The Neumann gap of a dodecomino

· · · · A
· B C D E
F G H I ·
J K · · ·
L · · · ·

With ∂ψ/∂n = 0 on the boundary of these 12 unit squares, the continuum −∇² has λ₁ = 0. Bound λ₂. Refine the bounds with high-order elements.

Bounds are rounded outwards (lower ones down, upper ones up). Widths come from the printed bounds.

Let m be the mean of ψ on a square. Over adjacent pairs, Σ(m − m′)² ≤ ∫|∇ψ|², and the variance within the squares is at most ∫|∇ψ|²/π². Adding the variances between and within them gives 1/λ₂ ≤ 1/a + 1/π², where a is the gap of the squares' graph Laplacian.

Dropping BG, DI and JK leaves a tree. Join every pair of squares by its path. By Cauchy–Schwarz, 12/a is at most the largest total length of the paths through one link.

link | smaller side | sizes | each side's summed distances to it | total length
CH | ABCDE | 5, 7 | 7, 13 | 5×7 + 7×7 + 5×13 = 149
GH | FGJKL | 5, 7 | 7, 13 | 5×7 + 7×7 + 5×13 = 149
CD | ADE | 3, 9 | 3, 21 | 3×9 + 9×3 + 3×21 = 117
FG | FJL | 3, 9 | 3, 21 | 3×9 + 9×3 + 3×21 = 117
DE | AE | 2, 10 | 1, 30 | 2×10 + 10×1 + 2×30 = 90
FJ | JL | 2, 10 | 1, 30 | 2×10 + 10×1 + 2×30 = 90
AE | A | 1, 11 | 0, 40 | 11 + 40 = 51
JL | L | 1, 11 | 0, 40 | 11 + 40 = 51
BC | B | 1, 11 | 0, 26 | 11 + 26 = 37
GK | K | 1, 11 | 0, 26 | 11 + 26 = 37
HI | I | 1, 11 | 0, 24 | 11 + 24 = 35

So a ≥ 12/149 and λ₂ ≥ 0.0798. The full Laplacian has the diagonal (1, 2, 3, 3, 2, 2, 4, 3, 2, 3, 2, 1). With 0.197 taken off it, the pivots are 0.803, 1.80, 2.25, 2.36, 0.134, 1.80, 2.45, 1.16, −3.64, 2.16, 0.869, 0.0015. Only I's is negative, so a > 0.197 and λ₂ ≥ 0.193. From above, try a bilinear ψ with these corner values:

  ·   ·   ·   ·  23  22
  ·  −3   0   8  18  21
−13  −7  −1   7  14  20
−14 −12  −6   6   9   ·
−18 −16 −13   ·   ·   ·
−19 −19   ·   ·   ·   ·

Summed from A to L, ∫|∇ψ|² = (76 + 168 + 390 + 480 + 168 + 166 + 366 + 670 + 220 + 120 + 312 + 34)/6 = 1585/3, ∫ψ² = (15910 + 354 + 636 + 5208 + 12072 + 4840 + 1704 + 412 + 3022 + 8160 + 5124 + 11680)/36 = 34561/18 and ∫ψ = −1/2. Without its mean, ψ gives λ₂ ≤ 0.276. On triangles of diameter h, Crouzeix–Raviart elements with Liu's correction, and conforming linear ones, give these lower and upper bounds:

h | edges | lower | upper | width/upper | time
1 | 82 | 0.218 | 0.276 | 21% | 5 ms
1/2 | 308 | 0.233 | 0.255 | 8.6% | 9 ms
1/4 | 1192 | 0.2392 | 0.2475 | 3.4% | 20 ms
1/8 | 4688 | 0.2415 | 0.2448 | 1.3% | 0.1 s (also bounding λ₃ to λ₆)

The finest mesh also proves λ₃ ≥ ρ = 0.696. For a normalized trial state u of energy Λ < ρ and a field σ with div σ = −Λu and σ·n = 0 on the walls, let η² = ∫|σ − ∇u|². Lehmann–Goerisch gives 1/λ₂ ≤ 1/Λ + ρη²/(Λ²(ρ − Λ)).

degree | triangles | η² | lower | upper Λ | width/upper | time
2 | 48 | 0.00602 | 0.2383 | 0.2474 | 3.7% | 8 ms
3 | 168, graded | 8.2×10⁻⁵ | 0.24304 | 0.243173 | 0.055% | 20 ms
4 | 288, graded | 2.23×10⁻⁶ | 0.2431120 | 0.2431155 | 0.0014% | 40 ms